Two fermions and an impurity in a one-dimensional trap

Two identical fermions A of mass 1 and an atom B of mass 6 move on a continuous line, each in a harmonic trap with ħ = ω = 1. Pairs repel by gδ(x − x′), with g(AB) = 1. E is the third level of odd parity of the internal motion, without the centre of mass's ½.

Bounds are rounded outwards (lower ones down, upper ones up). Gaps come from the printed numbers.

In mass-scaled coordinates this is a plane oscillator, where a pair of reduced mass μ makes a δ line of strength γ = g√μ: 1√(6/7) = 0.92582 for AB. Each ordering fills a wedge of angle φ, with cos²φ = (1/2) × (6/7)/1² = 3/7 (49.107°) for AAB and cos²φ = (6/7) × (6/7)/6² = 1/49 (81.787°) for ABA. Free levels are 2, 4, 4, 6, 6, 6, 8, 8, …, and hard cores on all three pairs give 3 + 180°/81.787° in ABA, so 4 ≤ E ≤ 5.201.

In the free states with (2, 1) and (0, 3) quanta along and across AA, √π V = 2 × 0.92582 × [[116/343, 0.1818], [0.1818, 118/343]] ≈ [[0.626, 0.337], [0.337, 0.637]], with eigenvalues 0.294 and 0.969, so first order estimates 4 + 0.969/√π = 4.547.

Weinstein weakens each line by letting it act on only n Hermite modes. With G their free resolvent, each negative eigenvalue of 1/γ + G(ε) is a level lifted above ε. Take ε = 4.17 and the mode x exp(−x²/2), which leaves 2.67 for the motion across. On one line G = Γ(−1.085)/2Γ(−0.585) = −1.5690. Between lines whose directions differ by θ, √π G = Σⱼ C(2j, j) 4⁻ʲ cos²ʲ⁻¹θ (cos²θ − 2j sin²θ)/(2j + 2 − ε):
AB and the other AB, θ = 180° − 81.787°: −√(1/49) × [−1/2.17 + (95/98)/0.17 − (573/19208)/1.83 − 0.000762/3.83 − 1.82×10⁻⁵/5.83 + …], so the whole series gives G = −0.4211.
On the normalized difference of the AB modes, 1/γ + G = 1.0801 − 1.5690 + 0.4211 ≈ −0.068. Of three free levels under 4.17, two can stay, so E ≥ 4.17. At 4.22, 0.216 lifts zero of three, too few.

Rayleigh–Ritz with polynomials in each wedge's polar coordinates gives upper bounds. Gaps are relative to the shift from 4, about 0.398.
n | trial functions | lower | upper | gap | time
1 | hard cores | 4.17 | 5.21 | 261% | 40 ms
2 | 12 | 4.39 | 4.77 | 95% | 40 ms
4 | 40 | 4.398367 | 4.398408 | 0.010% | 50 ms
8 | 84 | 4.3983804 | 4.3983828 | 0.00060% | 60 ms
16 | 180 | 4.39838235 | 4.39838273 | 9.5×10⁻⁵% | 90 ms
So 4.39838235 ≤ E ≤ 4.39838273.

The same methods enclose the other low levels of this symmetry.
level | free | bounds (lower at n = 8) | all cores hard
lowest | 2 | [2.438152, 2.438154] | 1 + 180°/81.787° ≈ 3.201 in ABA
second | 4 | [4.152018, 4.152019] | 1 + 180°/49.107° ≈ 4.665 in AAB
fourth | 6 | [6.127939, 6.127941] | 3 + 180°/49.107° ≈ 6.665 in AAB
fifth | 6 | [6.345138, 6.345142] | 5 + 180°/81.787° ≈ 7.201 in ABA
sixth | 6 | [6.424712, 6.424714] | 1 + 540°/81.787° ≈ 7.603 in ABA

Scaling all couplings:
g(AB) | lower at n = 16 | upper
0.1 | 4.0527874 | 4.0527875
0.5 | 4.2314578 | 4.2314580
2 | 4.6163049 | 4.6163067
10 | 5.036984 | 5.036996